H₂⁺ at a bond length of 4 in a spheroidal cavity: bounding the mean square of z from both sides by a moment bootstrap

An electron moves around two fixed nuclei on the z axis: A, of charge 1, at z = −2, and B, of charge 1, at z = 2. Its distances are a from A and b from B. A hard wall confines it to a + b ≤ 12. E is the ground-state energy. In atomic units, without the constant Coulomb energy between A and B,
  H = −∇²/2 + V, with V = −1/a − 1/b.
Take it as known from a trial state that E ≤ −0.794381. The trial state's other means are not bounds, however. The task is to bound the mean square of z in the exact state, without a basis set.

Use the prolate spheroidal coordinates λ = (a + b)/4 and μ = (a − b)/4, and let p = λ² − μ², so that 1 ≤ λ ≤ 3, −1 ≤ μ ≤ 1 and V = −λ/p. The lowest state is unique and has no nodes, so it is a function of λ and μ that is even in μ. With Δ = ∇²,
  |∇λ|² = (λ² − 1)/(4p), |∇μ|² = (1 − μ²)/(4p), ∇λ·∇μ = 0, Δλ = λ/(2p), Δμ = −μ/(2p).
The quantity to bound is the mean of O = 4λ²μ². In the trial state, which comes from a large variational calculation, this mean is about 3.6 (computed).

Let ψ be the lowest state, ⟨X⟩ the mean of X with weight |ψ|², and g = ∇ ln ψ. For any function f, ⟨f(H − E)⟩ = 0, which after integrating by parts reads
  ⟨f|g|²/2 + f(V − E) − Δf/4⟩ = 0.
For any vector field Y, integrating by parts gives
  ⟨Y·g + div Y/2⟩ = 0,
where div(h∇v) = ∇h·∇v + hΔv. Here Y and ∇f must stay bounded near the charges, have no jumps, and grow at most like a power, so that no boundary term is left. The bootstrap keeps a few of these identities, forgets that they come from a wave function, and allows any probability distribution of the configuration and of g that satisfies them. The bound is the most extreme mean of any allowed distribution. An identity that this distribution already satisfies can't improve it alone. One that it violates may not either, if other distributions tie with it. To prove a bound, add the identities with multipliers, so that f and Y become sums. Completing the square in g gives
  ⟨f(V − E) − Δf/4 + div Y/2 − |Y|²/(2f)⟩ ≤ 0, provided that f ≥ 0.
As f ≥ 0, this stays true with E raised to −0.794381. Call the function in these brackets U. Then if O + U ≥ C everywhere, ⟨O⟩ ≥ C, and if O − U ≤ C everywhere, ⟨O⟩ ≤ C. “Proved” means that this was verified rigorously for all configurations by Bernstein subdivision. Proved bounds are rounded outwards. Limits are for ε → 0⁺, and a vanishing probability can still add to a mean that is large there. The distributions are rounded, so they meet even the kept identities only to within about 3% of their terms.

Each round scans a list of 26 simple identities for single additions, taking each f with its matching Y. It also looks for groups, by adding all the identities up to some degree and, if they gain, dropping the least useful in turn. It sets aside additions that gain too little, are numerically doubtful, or would bring more than 6 new identities or 14 in all. Of the rest it keeps the one with the largest estimate of ln(old gap/new gap)/(n + 1), even if another has a better bound. Here n is the number of identities added, and the gap is to the trial state's mean of O. Any other additions shown are picked afterwards, and only if their bounds are worse and don't nearly tie. The tests on the distributions also come afterwards, and play no part in the choice.

First the lower bound. Start with (1) and (2):
  (1) f = 1: ⟨|g|²⟩/2 − ⟨λ/p⟩ − E = 0.
  (2) Y = ∇λ: ⟨∇λ·g⟩ + ⟨λ/p⟩/4 = 0.
These alone give nothing beyond the range of O itself (computed).

Round 1. Some of the candidate identities:
  (3) Y = μ∇μ: ⟨μ∇μ·g⟩ + ⟨1/p⟩/8 − 3⟨μ²/p⟩/8 = 0.
  (4) Y = λ∇λ: ⟨λ∇λ·g⟩ + 3⟨λ²/p⟩/8 − ⟨1/p⟩/8 = 0.
  (5) f = λ: ⟨λ|g|²⟩/2 − ⟨λ/p⟩/8 − ⟨λ²/p⟩ − E⟨λ⟩ = 0.
Adding identities to those kept so far would give (computed):
  (3), (4) and (5): ⟨O⟩ ≥ 1.6
  (3): ⟨O⟩ ≥ 0.8
Keep (3), (4) and (5). Leaving one of them out would give, for example (computed):
  (3) and (4) alone: ⟨O⟩ ≥ 1.1
  (4) and (5) alone: ⟨O⟩ ≥ 0.1
  (3) and (5) alone: ⟨O⟩ ≥ 1.2
With f = 18λ − 1.8 and Y = (7 + 40λ)∇λ − 30μ∇μ, ⟨O⟩ ≥ 1.61 is proved.
The allowed distribution with the smallest ⟨O⟩ is about this one (computed), which no wave function has:
  probability 0.492 at λ = 1.088, μ = 0.77 (0.64 from B), with g = −2.84∇λ + 1.3∇μ
  probability 0.46 at λ = 1.6, μ = 0 (in the midplane), with g = −2.63∇λ
  probability 0.048 at λ = 1.19, μ = 1 (on the axis, 0.38 from B), with g = −2.78∇λ + 1.53∇μ

Round 2. Some of the candidate identities, tested on this distribution with E = −0.794381:
  (6) Y = λμ²∇λ: ⟨λμ²∇λ·g⟩ + 3⟨λ²μ²/p⟩/8 − ⟨μ²/p⟩/8 = 0.
    Here the left side is −0.110 + 0.280 − 0.076 ≈ 0.094.
  (7) f = λ²: ⟨λ²|g|²⟩/2 + ⟨1/p⟩/8 − 3⟨λ²/p⟩/8 − ⟨λ³/p⟩ − E⟨λ²⟩ = 0.
    Here the left side is 0.95 + 0.14 − 0.60 − 2.00 + 1.45 ≈ −0.06.
  (8) Y = λ²∇λ: ⟨λ²∇λ·g⟩ + ⟨λ³/p⟩/2 − ⟨λ/p⟩/4 = 0.
    Here the left side is −0.65 + 1.00 − 0.33 ≈ 0.02.
  (9) Y = μ²∇λ: ⟨μ²∇λ·g⟩ + ⟨λμ²/p⟩/4 = 0.
    Here the left side is −0.098 + 0.169 ≈ 0.071.
Adding identities to those kept so far would give (computed):
  (6): ⟨O⟩ ≥ 2.56
  (7) and (8): ⟨O⟩ ≥ 1.66
  (9): ⟨O⟩ ≥ 2.29
Keep (6). With f = 28.3 − 0.9λ and Y = (57 − λ + 16λμ²)∇λ − 40μ∇μ, ⟨O⟩ ≥ 2.53 is proved.
The allowed distribution with the smallest ⟨O⟩ is about this one (computed), which no wave function has:
  probability 0.46 at λ = 1.076, μ = 0.74 (0.67 from B), with g = −2.39∇λ + 1.08∇μ
  probability 0.39 at λ = 1.6, μ = 0 (in the midplane), with g = −2.06∇λ
  probability 0.15 at λ = 1.53, μ = 1 (on the axis, 1.1 from B), with g = −2.97∇λ + 1.49∇μ

Round 3. Some of the candidate identities, tested on this distribution with E = −0.794381:
  (10) Y = λμ∇μ: ⟨λμ∇μ·g⟩ + ⟨λ/p⟩/8 − 3⟨λμ²/p⟩/8 = 0.
    Here the left side is 0.073 + 0.153 − 0.231 ≈ −0.005.
  (9) as above.
    Here the left side is −0.150 + 0.154 ≈ 0.004.
  (11) Y = λμ⁴∇λ: ⟨λμ⁴∇λ·g⟩ + 3⟨λ²μ⁴/p⟩/8 − ⟨μ⁴/p⟩/8 = 0.
    Here the left side is −0.193 + 0.196 − 0.042 ≈ −0.039.
  (8) as above.
    Here the left side is −0.656 + 0.982 − 0.307 ≈ 0.019.
  (12) f = μ²: ⟨μ²|g|²⟩/2 − ⟨1/p⟩/8 + 3⟨μ²/p⟩/8 − ⟨λμ²/p⟩ − E⟨μ²⟩ = 0.
    Here the left side is 0.239 − 0.127 + 0.197 − 0.615 + 0.319 ≈ 0.013.
Adding identities to those kept so far would give (computed):
  (10): ⟨O⟩ ≥ 2.60
  (9): no gain (meaning under about 1% of what is left to gain)
  (11): ⟨O⟩ ≥ 2.88
  (8): no gain
  (9) and (12): ⟨O⟩ ≥ 2.66
Keep (11). With f = 29.99 − 0.6λ and Y = (58 + λ + 26λμ² − 10λμ⁴)∇λ − 43μ∇μ, ⟨O⟩ ≥ 2.85 is proved.
The allowed distribution with the smallest ⟨O⟩ is about this one (computed), which no wave function has:
  probability 0.42 at λ = 1.48, μ = 0.8 (1.4 from B), with g = −2.68∇λ + 1.18∇μ
  probability 0.39 at λ = 1.34, μ = 0 (in the midplane), with g = −2.03∇λ
  probability 0.19 at λ = 1, μ = 0.8 (between A and B, 0.40 from B), with g = −2.43∇λ + 1.17∇μ

Round 4. Some of the candidate identities, tested on this distribution with E = −0.794381:
  (13) Y = λμ³∇μ: ⟨λμ³∇μ·g⟩ + 3⟨λμ²/p⟩/8 − 5⟨λμ⁴/p⟩/8 = 0.
    Here the left side is 0.050 + 0.223 − 0.238 ≈ 0.035.
  (7) as above.
    Here the left side is 0.86 + 0.13 − 0.57 − 1.93 + 1.44 ≈ −0.07.
  (8) as above.
    Here the left side is −0.631 + 0.964 − 0.305 ≈ 0.028.
  (9) as above.
    Here the left side is −0.138 + 0.149 ≈ 0.011.
  (12) as above.
    Here the left side is 0.217 − 0.127 + 0.192 − 0.594 + 0.310 ≈ −0.002.
Adding identities to those kept so far would give (computed):
  (13): ⟨O⟩ ≥ 3.00
  (7) and (8): ⟨O⟩ ≥ 2.90
  (9): ⟨O⟩ ≥ 2.91
  (8): ⟨O⟩ ≥ 2.89
  (9) and (12): ⟨O⟩ ≥ 2.95
Keep (13). With f = 44.4 − 4.7λ and Y = (86.6 − 8λ + 30λμ² − 12λμ⁴)∇λ + (6λμ³ − 66μ)∇μ, ⟨O⟩ ≥ 2.97 is proved.

Now the upper bound. Start with (1) and (2).
These alone give nothing beyond the range of O itself (computed).

Round 1. Adding identities to those kept so far would give (computed):
  (4) and (5): ⟨O⟩ ≤ 20
  (3) and (5): ⟨O⟩ ≤ 9
  (4): ⟨O⟩ ≤ 32
Keep (3) and (5). Leaving one of them out would give, for example (computed):
  (5) alone: ⟨O⟩ ≤ 21
  (3) alone: ⟨O⟩ ≤ 23
With f = 6 + 20λ and Y = 70∇λ − 70μ∇μ, ⟨O⟩ ≤ 9.8 is proved.
The allowed distribution with the largest ⟨O⟩ is about this one (computed), which no wave function has:
  probability 0.83 at λ = 1.217, μ = 0.82 (0.79 from B), with g = −2.31∇λ + 1.89∇μ
  probability 0.17 at λ = 3, μ = 1 (at the wall, on the axis, 4.0 from B), with g = −1.06∇λ + 1.06∇μ

Round 2. Some of the candidate identities, tested on this distribution with E = −0.794381:
  (6) as above.
    Here the left side is −0.368 + 0.455 − 0.089 ≈ −0.002.
  (14) f = λμ²: ⟨λμ²|g|²⟩/2 − ⟨λ/p⟩/8 + ⟨λμ²/p⟩/4 − ⟨λ²μ²/p⟩ − E⟨λμ²⟩ = 0.
    Here the left side is 0.46 − 0.16 + 0.23 − 1.21 + 0.94 ≈ 0.26.
  (4) as above.
    Here the left side is −0.482 + 0.642 − 0.131 ≈ 0.029.
  (12) as above.
    Here the left side is 0.346 − 0.131 + 0.267 − 0.904 + 0.578 ≈ 0.156.
  (9) as above.
    Here the left side is −0.237 + 0.226 ≈ −0.011.
  (8) as above.
    Here the left side is −0.83 + 1.21 − 0.33 ≈ 0.05.
Adding identities to those kept so far would give (computed):
  (6) and (14): ⟨O⟩ ≤ 5.0
  (4): ⟨O⟩ ≤ 8.9
  (9) and (12): ⟨O⟩ ≤ 6.1
  (8): ⟨O⟩ ≤ 9.2
Keep (6) and (14). Leaving one of them out would give, for example (computed):
  (6) alone: no gain
  (14) alone: ⟨O⟩ ≤ 6.0
With f = 31.7 + 2λ + 26.6λμ² and Y = (91 + 40λμ²)∇λ − 100μ∇μ, ⟨O⟩ ≤ 5.1 is proved.
The allowed distribution with the largest ⟨O⟩ is about this one (computed), which no wave function has:
  probability 0.729 at λ = 1.21, μ = 0.6 (1.2 from B), with g = −2.37∇λ + 1.31∇μ
  probability 0.11 at λ = 1.16, μ = 1 (on the axis, 0.32 from B), with g = −2.12∇λ + 1.54∇μ
  probability 0.081 at λ = 1.7, μ = 0 (in the midplane), with g = −2.59∇λ
  probability 0.08 at λ = 3, μ = 1 (at the wall, on the axis, 4.0 from B), with g = −1.8∇λ + 0.851∇μ

Round 3. Some of the candidate identities, tested on this distribution with E = −0.794381:
  (15) Y = λ³∇λ: ⟨λ³∇λ·g⟩ + 5⟨λ⁴/p⟩/8 − 3⟨λ²/p⟩/8 = 0.
    Here the left side is −1.55 + 1.90 − 0.59 ≈ −0.24.
  (10) as above.
    Here the left side is 0.100 + 0.156 − 0.258 ≈ −0.002.
  (8) as above.
    Here the left side is −0.77 + 1.04 − 0.31 ≈ −0.04.
  (4) as above.
    Here the left side is −0.454 + 0.587 − 0.127 ≈ 0.006.
  (9) as above.
    Here the left side is −0.160 + 0.172 ≈ 0.012.
Adding identities to those kept so far would give (computed):
  (15): ⟨O⟩ ≤ 4.68
  (10): no gain
  (8): ⟨O⟩ ≤ 4.89
  (4): ⟨O⟩ ≤ 4.99
  (9): ⟨O⟩ ≤ 4.94
Keep (15). With f = 38.27 − 2.5λ + 27λμ² and Y = (89.9 − 2.4λ³ + 50λμ²)∇λ − 100μ∇μ, ⟨O⟩ ≤ 4.72 is proved.
The allowed distribution with the largest ⟨O⟩ is about this one (computed), which no wave function has:
  probability 0.616 at λ = 1.38, μ = 0.5 (1.8 from B), with g = −2.28∇λ + 1.13∇μ
  probability 0.16 at λ = 1, μ = 0.72 (between A and B, 0.56 from B), with g = −2.28∇λ + 1.45∇μ
  probability 0.14 at λ = 1.24, μ = 1 (on the axis, 0.48 from B), with g = −2.15∇λ + 1.46∇μ
  probability 0.057 at λ = 2.4, μ = 1 (on the axis, 2.8 from B), with g = −1.82∇λ + 1.03∇μ
  probability 0.027 at λ = 3, μ = 1 (at the wall, on the axis, 4.0 from B), with g = −1.57∇λ + 0.895∇μ

Round 4. Some of the candidate identities, tested on this distribution with E = −0.794381:
  (11) as above.
    Here the left side is −0.204 + 0.238 − 0.049 ≈ −0.015.
  (16) f = λμ⁴: ⟨λμ⁴|g|²⟩/2 − 3⟨λμ²/p⟩/4 + 9⟨λμ⁴/p⟩/8 − ⟨λ²μ⁴/p⟩ − E⟨λμ⁴⟩ = 0.
    Here the left side is 0.216 − 0.497 + 0.544 − 0.633 + 0.387 ≈ 0.017.
  (4) as above.
    Here the left side is −0.452 + 0.578 − 0.123 ≈ 0.003.
  (7) as above.
    Here the left side is 0.88 + 0.12 − 0.58 − 2.06 + 1.68 ≈ 0.04.
  (8) as above.
    Here the left side is −0.73 + 1.03 − 0.30 ≈ 0.00.
Adding identities to those kept so far would give (computed):
  (4): ⟨O⟩ ≤ 4.66
  (7) and (8): ⟨O⟩ ≤ 4.59
  (11) and (16): ⟨O⟩ ≤ 4.22
Keep (11) and (16). Leaving one of them out would give, for example (computed):
  (11) alone: ⟨O⟩ ≤ 4.55
  (16) alone: no gain
With f = 52.3 − 1.5λ + 33.7λμ² − 13λμ⁴ and Y = (118.4 − 2λ³ + 94λμ² − 60λμ⁴)∇λ − 140μ∇μ, ⟨O⟩ ≤ 4.25 is proved.

Together, 2.97 ≤ ⟨O⟩ ≤ 4.25.